From DQG towards DQG+T1+T2, one inequality at a time: the H₈⁻ ring at 1.3 Å, (9e, 8o)

The 8 protons lie in order on a regular polygon with the side 1.3 Å. H is the Coulomb Hamiltonian of 9 electrons in all 8 orbitals of STO-6G, taken as natural orbitals of the lowest ²Ag. This finite model is defined by its integrals in double precision, and its lower bounds say nothing about the continuum.

Orbitals (D2h labels; main atomic weights):
1 (ag): σ; H1/H3/H5/H7 1s 51%, H2/H4/H6/H8 1s 49%
2 (b₂u): σ; H1/H5 1s 52%, H2/H4/H6/H8 1s 48%
3 (b₁u): σ; H3/H7 1s 52%, H2/H4/H6/H8 1s 48%
4 (b₃g): nonbonding; H2/H4/H6/H8 1s 100%
5 (ag): nonbonding; H1/H3/H5/H7 1s 100%
6 (b₂u): σ*; H2/H4/H6/H8 1s 52%, H1/H5 1s 48%
7 (b₁u): σ*; H2/H4/H6/H8 1s 52%, H3/H7 1s 48%
8 (ag): σ*; H2/H4/H6/H8 1s 51%, H1/H3/H5/H7 1s 49%

The determinant Φ with occupations |22221000⟩ and unpaired spins up lies at −3.7972 hartree. E is H's lowest doublet eigenvalue, in millihartree (mEh) from there, and −E will be called the correlation energy. Starting from the DQG lower bound, how much does each short violated inequality of type T1 or T2 buy?

Energy bounds are rounded outwards (lower ones down, upper ones up). The gaps and percentages that follow come from the printed numbers.

⟨H⟩ is linear in the one- and two-electron density matrices (the moments), so its minimum under conditions that every state obeys is a lower bound, here certified in interval arithmetic. The minimizing moments are called the optimum. With annihilators a, occupations n = a†a and their total N, ⟨B†B⟩ ≥ 0 for any linear combination B of monomials aa (D), a†a† (Q) or a†a (G). For aaa (T1) or a†aa (T2), the three-electron terms cancel in ⟨B†B + BB†⟩ ≥ 0. With S_z = S = 1/2, the sum rules are ⟨X(N↑ − 5)⟩ = ⟨X(N↓ − 4)⟩ = ⟨XS₊⟩ = 0 for X = 1 or a†a.

Full CI (594 ²Ag functions) gives a state Ψ with the leading weights |22221000⟩ 0.832, |22121010⟩ 0.023, |21221100⟩ 0.023, |12221001⟩ 0.010, |22201200⟩ 0.0091, |22201020⟩ 0.0091 and occupations 1.951, 1.930, 1.930, 1.914, 0.998, 0.109, 0.109, 0.060. Another doublet has practically the same energy, so an optimum may resemble a mixture of states more than Ψ. Ψ proves E ≤ −163.69 and is numerically exact, so a lower bound's gap to that is its own slack. DQG gives E ≥ −220.6, a gap of 35% of the correlation energy, and DQG+T1+T2 gives E ≥ −172.33 (5.3%, in 6.2 s). Each step below finds a few monomials that expose a violation in the last optimum, imposes the condition on all their combinations (a small block of its matrix), and minimizes again. Progress is given as a share of the way from DQG to DQG+T1+T2. Moments are uncertified, and those of the DQG optimum include the occupations 1.932, 1.906, 1.906, 1.442, 1.442, 0.147, 0.147, 0.079.

Step 1. The optimum violates T2 on orbitals 4, 5 [nonbonding] and 6, 7, 8 [σ*]. Take B₁ = a†₈↑a₅↓a₄↓ and B₂ = a†₈↑a₇↓a₆↓ (braces are anticommutators).
rounded mean of | Ψ | DQG
{B₁†, B₁} = n₄↓n₅↓(1−n₈↑) + (1−n₄↓)(1−n₅↓)n₈↑ = n₈↑ + n₄↓n₅↓ − n₄↓n₈↑ − n₅↓n₈↑ | 0.043 | 0.069
{B₂†, B₂} = n₆↓n₇↓(1−n₈↑) + (1−n₆↓)(1−n₇↓)n₈↑ | 0.020 | 0.015
{B₁†, B₂} = [(1−n₈↑) + n₈↑]a†₄↓a†₅↓a₇↓a₆↓ = a†₄↓a†₅↓a₇↓a₆↓ | 0.004 | 0.040
In the last column the cross term's size exceeds the Cauchy–Schwarz limit √(0.069×0.015) = 0.032. For B = B₁ − 2B₂, ⟨B†B + BB†⟩ = 0.069 + 4×0.015 − 4×0.040 = −0.031, against 0.107 in Ψ. Then E ≥ −220.6, with no visible gain.

Step 2. The optimum violates T1 on orbitals 1, 2 [σ], 4 [nonbonding] and 6, 8 [σ*]. Take B₁ = a₈↓a₄↓a₁↓ and B₂ = a₆↓a₄↓a₂↓.
rounded mean of | Ψ | after step 1
{B₁†, B₁} = n₁↓n₄↓n₈↓ + (1−n₁↓)(1−n₄↓)(1−n₈↓) = 1 − n₁↓ − n₄↓ − n₈↓ + n₁↓n₄↓ + n₁↓n₈↓ + n₄↓n₈↓ | 0.011 | 0.006
{B₂†, B₂} = n₂↓n₄↓n₆↓ + (1−n₂↓)(1−n₄↓)(1−n₆↓) | 0.013 | 0.005
{B₁†, B₂} = [n₄↓ + (1−n₄↓)]a†₁↓a†₈↓a₆↓a₂↓ = a†₁↓a†₈↓a₆↓a₂↓ | −0.006 | −0.011
In the last column the cross term's size exceeds the Cauchy–Schwarz limit √(0.006×0.005) = 0.005. For B = B₁ + B₂, ⟨B†B + BB†⟩ = 0.006 + 0.005 − 2×0.011 = −0.011, against 0.012 in Ψ. Then E ≥ −220.5, up by 0.1, and 0.2% of the way.

Step 3. The optimum violates T1 on orbitals 2, 3 [σ], 4, 5 [nonbonding] and 6, 7 [σ*]. Take B₁ = a₇↓a₄↓a₂↓, B₂ = a₇↓a₅↓a₃↓ and B₃ = a₆↓a₅↓a₂↓.
rounded mean of | Ψ | after step 2
{B₁†, B₁} = n₂↓n₄↓n₇↓ + (1−n₂↓)(1−n₄↓)(1−n₇↓) = 1 − n₂↓ − n₄↓ − n₇↓ + n₂↓n₄↓ + n₂↓n₇↓ + n₄↓n₇↓ | 0.019 | 0.014
{B₂†, B₂} = n₃↓n₅↓n₇↓ + (1−n₃↓)(1−n₅↓)(1−n₇↓) | 0.012 | 0.007
{B₃†, B₃} = n₂↓n₅↓n₆↓ + (1−n₂↓)(1−n₅↓)(1−n₆↓) | 0.012 | 0.006
{B₁†, B₂} = [n₇↓ + (1−n₇↓)]a†₂↓a†₄↓a₅↓a₃↓ = a†₂↓a†₄↓a₅↓a₃↓ | −0.003 | −0.014
{B₁†, B₃} = [n₂↓ + (1−n₂↓)]a†₄↓a†₇↓a₆↓a₅↓ = a†₄↓a†₇↓a₆↓a₅↓ | 0.001 | 0.011
{B₂†, B₃} = [n₅↓ + (1−n₅↓)]a†₃↓a†₇↓a₆↓a₂↓ = a†₃↓a†₇↓a₆↓a₂↓ | 0.002 | 0.011
For B = B₁ + B₂ − B₃, the last column gives ⟨B†B + BB†⟩ = 0.014 + 0.007 + 0.006 − 2×0.014 − 2×0.011 − 2×0.011 = −0.045, against 0.031 in Ψ. Then E ≥ −220.3, up by 0.2, and 0.6% of the way.

Step 4. The optimum violates T1 on orbitals 1, 2, 3 [σ] and 7, 8 [σ*]. Take B₁ = a₇↑a₂↓a₁↓ and B₂ = a₈↑a₃↓a₂↓.
rounded mean of | Ψ | after step 3
{B₁†, B₁} = n₁↓n₂↓n₇↑ + (1−n₁↓)(1−n₂↓)(1−n₇↑) = 1 − n₁↓ − n₂↓ − n₇↑ + n₁↓n₂↓ + n₁↓n₇↑ + n₂↓n₇↑ | 0.053 | 0.069
{B₂†, B₂} = n₂↓n₃↓n₈↑ + (1−n₂↓)(1−n₃↓)(1−n₈↑) | 0.019 | 0.000
{B₁†, B₂} = −[n₂↓ + (1−n₂↓)]a†₁↓a†₇↑a₈↑a₃↓ = −a†₁↓a†₇↑a₈↑a₃↓ | −0.017 | −0.023
In the last column B₂ has a mean square of about zero, which by Cauchy–Schwarz leaves no room for such a cross term. For B = B₁ + 2B₂, ⟨B†B + BB†⟩ = 0.069 + 4×0.000 − 4×0.023 = −0.023, against 0.061 in Ψ. Then E ≥ −220.3, with no visible gain.

Step 5. The optimum violates T1 on orbitals 2, 3 [σ], 4, 5 [nonbonding] and 6, 7 [σ*]. Take B₁ = a₆↓a₅↓a₂↓, B₂ = a₆↓a₄↓a₃↓ and B₃ = a₇↓a₅↓a₃↓.
rounded mean of | Ψ | after step 4
{B₁†, B₁} = n₂↓n₅↓n₆↓ + (1−n₂↓)(1−n₅↓)(1−n₆↓) = 1 − n₂↓ − n₅↓ − n₆↓ + n₂↓n₅↓ + n₂↓n₆↓ + n₅↓n₆↓ | 0.012 | 0.013
{B₂†, B₂} = n₃↓n₄↓n₆↓ + (1−n₃↓)(1−n₄↓)(1−n₆↓) | 0.019 | 0.011
{B₃†, B₃} = n₃↓n₅↓n₇↓ + (1−n₃↓)(1−n₅↓)(1−n₇↓) | 0.012 | 0.011
{B₁†, B₂} = [n₆↓ + (1−n₆↓)]a†₂↓a†₅↓a₄↓a₃↓ = a†₂↓a†₅↓a₄↓a₃↓ | 0.003 | 0.012
{B₁†, B₃} = [n₅↓ + (1−n₅↓)]a†₂↓a†₆↓a₇↓a₃↓ = a†₂↓a†₆↓a₇↓a₃↓ | 0.002 | 0.008
{B₂†, B₃} = [n₃↓ + (1−n₃↓)]a†₄↓a†₆↓a₇↓a₅↓ = a†₄↓a†₆↓a₇↓a₅↓ | −0.001 | −0.012
For B = B₁ − B₂ − B₃, the last column gives ⟨B†B + BB†⟩ = 0.013 + 0.011 + 0.011 − 2×0.012 − 2×0.008 − 2×0.012 = −0.029, against 0.031 in Ψ. Then E ≥ −220.2, up by 0.1, and 0.8% of the way.

Step 6. The optimum violates T1 on orbitals 1, 2, 3 [σ], 5 [nonbonding] and 6, 7, 8 [σ*]. Take B₁ = a₇↓a₅↓a₃↓, B₂ = a₆↓a₅↓a₂↓ and B₃ = a₈↓a₅↓a₁↓.
rounded mean of | Ψ | after step 5
{B₁†, B₁} = n₃↓n₅↓n₇↓ + (1−n₃↓)(1−n₅↓)(1−n₇↓) = 1 − n₃↓ − n₅↓ − n₇↓ + n₃↓n₅↓ + n₃↓n₇↓ + n₅↓n₇↓ | 0.012 | 0.014
{B₂†, B₂} = n₂↓n₅↓n₆↓ + (1−n₂↓)(1−n₅↓)(1−n₆↓) | 0.012 | 0.014
{B₃†, B₃} = n₁↓n₅↓n₈↓ + (1−n₁↓)(1−n₅↓)(1−n₈↓) | 0.014 | 0.008
{B₁†, B₂} = [n₅↓ + (1−n₅↓)]a†₃↓a†₇↓a₆↓a₂↓ = a†₃↓a†₇↓a₆↓a₂↓ | 0.002 | 0.006
{B₁†, B₃} = [n₅↓ + (1−n₅↓)]a†₃↓a†₇↓a₈↓a₁↓ = a†₃↓a†₇↓a₈↓a₁↓ | 0.006 | 0.014
{B₂†, B₃} = [n₅↓ + (1−n₅↓)]a†₂↓a†₆↓a₈↓a₁↓ = a†₂↓a†₆↓a₈↓a₁↓ | −0.006 | −0.013
For B = B₁ − B₂ − B₃, the last column gives ⟨B†B + BB†⟩ = 0.014 + 0.014 + 0.008 − 2×0.006 − 2×0.014 − 2×0.013 = −0.030, against 0.010 in Ψ. Then E ≥ −219.9, up by 0.3, and 1.5% of the way.

Step 7. The optimum violates T1 on orbitals 2 [σ], 4, 5 [nonbonding] and 6 [σ*]. Take B₁ = a₅↓a₄↑a₂↓, B₂ = a₅↑a₄↓a₂↓ and B₃ = a₆↑a₅↓a₄↓.
rounded mean of | Ψ | after step 6
{B₁†, B₁} = n₂↓n₄↑n₅↓ + (1−n₂↓)(1−n₄↑)(1−n₅↓) = 1 − n₂↓ − n₄↑ − n₅↓ + n₂↓n₄↑ + n₂↓n₅↓ + n₄↑n₅↓ | 0.036 | 0.482
{B₂†, B₂} = n₂↓n₄↓n₅↑ + (1−n₂↓)(1−n₄↓)(1−n₅↑) | 0.883 | 0.471
{B₃†, B₃} = n₄↓n₅↓n₆↑ + (1−n₄↓)(1−n₅↓)(1−n₆↑) | 0.039 | 0.012
{B₁†, B₂} = [n₂↓ + (1−n₂↓)]a†₄↑a†₅↓a₅↑a₄↓ = a†₄↑a†₅↓a₅↑a₄↓ | −0.001 | −0.013
{B₁†, B₃} = −[n₅↓ + (1−n₅↓)]a†₂↓a†₄↑a₆↑a₄↓ = −a†₂↓a†₄↑a₆↑a₄↓ | 0.001 | 0.081
{B₂†, B₃} = −[n₄↓ + (1−n₄↓)]a†₂↓a†₅↑a₆↑a₅↓ = −a†₂↓a†₅↑a₆↑a₅↓ | −0.121 | −0.080
For B = B₁ − B₂ − 5B₃, the last column gives ⟨B†B + BB†⟩ = 0.482 + 0.471 + 25×0.012 + 2×0.013 − 10×0.081 − 10×0.080 = −0.331, against 0.676 in Ψ. Then E ≥ −219.8, up by 0.1, and 1.7% of the way.

Step 8. The optimum violates T1 on orbitals 3 [σ], 4, 5 [nonbonding] and 7 [σ*]. Take B₁ = a₅↓a₄↑a₃↓, B₂ = a₅↑a₄↓a₃↓ and B₃ = a₇↑a₅↓a₄↓.
rounded mean of | Ψ | after step 7
{B₁†, B₁} = n₃↓n₄↑n₅↓ + (1−n₃↓)(1−n₄↑)(1−n₅↓) = 1 − n₃↓ − n₄↑ − n₅↓ + n₃↓n₄↑ + n₃↓n₅↓ + n₄↑n₅↓ | 0.036 | 0.480
{B₂†, B₂} = n₃↓n₄↓n₅↑ + (1−n₃↓)(1−n₄↓)(1−n₅↑) | 0.883 | 0.469
{B₃†, B₃} = n₄↓n₅↓n₇↑ + (1−n₄↓)(1−n₅↓)(1−n₇↑) | 0.039 | 0.016
{B₁†, B₂} = [n₃↓ + (1−n₃↓)]a†₄↑a†₅↓a₅↑a₄↓ = a†₄↑a†₅↓a₅↑a₄↓ | −0.001 | −0.014
{B₁†, B₃} = −[n₅↓ + (1−n₅↓)]a†₃↓a†₄↑a₇↑a₄↓ = −a†₃↓a†₄↑a₇↑a₄↓ | −0.001 | −0.081
{B₂†, B₃} = −[n₄↓ + (1−n₄↓)]a†₃↓a†₅↑a₇↑a₅↓ = −a†₃↓a†₅↑a₇↑a₅↓ | 0.121 | 0.079
For B = B₁ − B₂ + 5B₃, the last column gives ⟨B†B + BB†⟩ = 0.480 + 0.469 + 25×0.016 + 2×0.014 − 10×0.081 − 10×0.079 = −0.223, against 0.676 in Ψ. Then E ≥ −219.8, with no visible gain.

Some later steps, taken in the same way:
step | type | the block's lowest eigenvalue | E ≥ | of the way | gap over −E
10 | T2 | −0.0030 | −219.7 | 1.9% | 34%
15 | T1 | −0.0035 | −219.7 | 1.9% | 34%
20 | T1 | −0.0061 | −219.3 | 2.7% | 34%
30 | T1 | −0.0027 | −219.0 | 3.3% | 34%
40 | T1 | −0.0041 | −218.4 | 4.6% | 33%

At step 10, withdrawing the block of step 1, 2, 3, 4, 5, 6, 7 or 8 would cost 0.1, under 0.1, 0.1, 0.1, 0.1, 0.5, 0.1 or 0.1 mEh. After step 40, the whole matrices still have an eigenvalue of −0.024 in T1 and −0.035 in T2.